Sum-rule bounds on the π polarizability of heptafulvene

Heptafulvene, C₈H₈, is the planar ring C(CH₂)–CH–CH–CH–CH–CH–CH, numbered 1 to 7 in that order, with C8 on C1. The ring atoms lie on a circle in the yz plane, with z pointing from its centre to C1 and numbers increasing from +z towards +y, and outside bonds are radial (120° angles within substituents). Its bonds, and their symmetric copies, are C1–C2 = 1.47, C2–C3 = 1.36, C3–C4 = 1.45, C4–C5 = 1.36, C1–C8 = 1.37 and C–H = 1.09 Å. Ĥ is the Coulomb Hamiltonian of 8 π electrons (48 more are frozen) in 8 orbitals: π₁² π₂² π₃² π₄² of Hartree–Fock (RHF) in cc-pVDZ, and the 4 virtual π combinations closest to the STO-3G space. Its rounded integrals define a finite-basis problem, not the continuum one. Energies are in Eh, with totals counted from E(RHF) = −307.557 Eh. The Fock levels are π₁ −0.496 (17% on C1), π₂ −0.404 (25% on C1), π₃ −0.386 (26% each on C3 and C6), π₄ −0.257 (30% on C8), π₅ 0.162 (22% each on C2 and C7), π₆ 0.204 (34% on C8), π₇ 0.416 (27% each on C4 and C5) and π₈ 0.430 (34% on C1). Percentages are uncertified weights of orbitals on atoms and, below, of vectors in excitations i → a of the RHF determinant (only the largest are listed).

ψ is the lowest of 900 ¹A₁ states (in C₂v). An excited state n, at ω above it, has strength s = |⟨n|Z|ψ⟩|², where Z sums the electrons' coordinates. Bound α_zz = 2Σs/ω, and likewise α_yy, in atomic units, from the sums m_k = Σsωᵏ, which are expectation values in ψ, and a sharp floor under ω. Bounds are rounded outwards. Widths are taken from the printed bounds; other table entries, intermediate steps and diagnostics use unrounded values.

Z takes ψ into 899 excited ¹A₁ states, as 59% π₄ → π₆ and 24% π₃ → π₅. The lowest (22% π₄ → π₆) has ω ≥ Δ = 0.273. Both ψ and Δ come from an untimed diagonalization, and are then verified. The sums are m₀ = 8.14516, m₁ = 3.17321, m₂ = 1.27631 and m₃ = 0.540366. Putting every ω at Δ gives Unsöld's α_zz ≤ 2m₀/Δ = 16.290/0.273 ≈ 59.7. The mean is a₁ = m₁/m₀ = 0.38958, so by convexity α_zz ≥ 16.290/0.38958 ≈ 41.8. With the variance b₁² = m₂/m₀ − a₁² ≈ 0.00492, the worst case is a 2×2 matrix with elements a₁, b₁ and a* that has one level at Δ. That needs a* = 0.273 + 0.00492/(0.38958 − 0.273) ≈ 0.3152, so α_zz ≤ 16.290/(0.38958 − 0.00492/0.3152) ≈ 43.6. From m₃ the true element is a₂ ≈ 0.6865, and 16.290/(0.38958 − 0.00492/0.6865) ≈ 42.59 is a lower bound again. In general the sums through m_2k fix k Lanczos steps, and α_zz = 2m₀/(a₁ − b₁²/(a₂ − b₂²/…)). As the derivatives of 1/ω alternate in sign, this is too low when cut off after a_k (Gauss), and too high when closed by the a* that puts a pole at Δ (Radau):
k | a_k | b_k | a* | α_zz ≥ | ≤ | width/middle
1 | 0.3896 | 0.07016 | 0.3152 | 41.8 | 43.6 | 4.2%
2 | 0.6865 | 0.2606 | 0.4560 | 42.59 | 42.83 | 0.56%
3 | 0.9126 | 0.3884 | 0.6034 | 42.696 | 42.740 | 0.10%
4 | 1.053 | 0.4647 | 0.7538 | 42.717 | 42.728 | 0.026%

The 4 steps take 3 ms. At k = 2, Gauss puts the rounded strengths 7.755 at 0.374 and 0.391 at 0.702, and Radau 0.870 at 0.273, 7.151 at 0.395 and 0.125 at 0.864. The uncertified spectrum's main lines are 4.36 at 0.362 (48% π₄ → π₆), 1.22 at 0.408 (26% π₃ → π₅) and 1.57 at 0.411 (19% π₃ → π₅). Radau's pole at Δ gives 15% of its bound, but the real level only 3.0% of α_zz. The upper side has 44% of the unrounded slack. The oscillator strengths sum to 2m₁ = 6.35, against 8 active electrons.

Y takes ψ into 864 excited ¹B₂ states, as 41% π₂ → π₅, 17% π₄ → π₇ and 17% π₃ → π₆. The lowest (56% π₄ → π₅) has ω ≥ Δ = 0.218. Here m₀ = 3.842, so α_yy ≤ 7.684/0.218 ≈ 35.3, and then:
k | a_k | b_k | a* | α_yy ≥ | ≤ | width/middle
1 | 0.4455 | 0.08565 | 0.2502 | 17.2 | 18.5 | 7.3%
2 | 0.6139 | 0.3158 | 0.4923 | 17.72 | 17.97 | 1.4%
3 | 0.9272 | 0.4404 | 0.6639 | 17.825 | 17.892 | 0.38%
4 | 1.073 | 0.4644 | 0.7450 | 17.858 | 17.877 | 0.11%

By each table's last row, the difference α_zz − α_yy lies in [24.840, 24.870], and its sign is settled at k = 1. At a frequency ν < 0.273, 2/ω becomes 1/(ω − ν) + 1/(ω + ν). At k = 4, the ν² coefficient of α_zz lies in [306.5, 308.2], and α_zz(ν) in:
ν | k = 1 | k = 2 | k = 4
0.082 | [43.7, 46.2] | [44.71, 45.09] | [44.887, 44.913]
0.16 | [50.2, 56.3] | [51.9, 53.3] | [52.42, 52.59]
0.25 | [71.0, 140.0] | [76.3, 100.1] | [79.1, 86.1]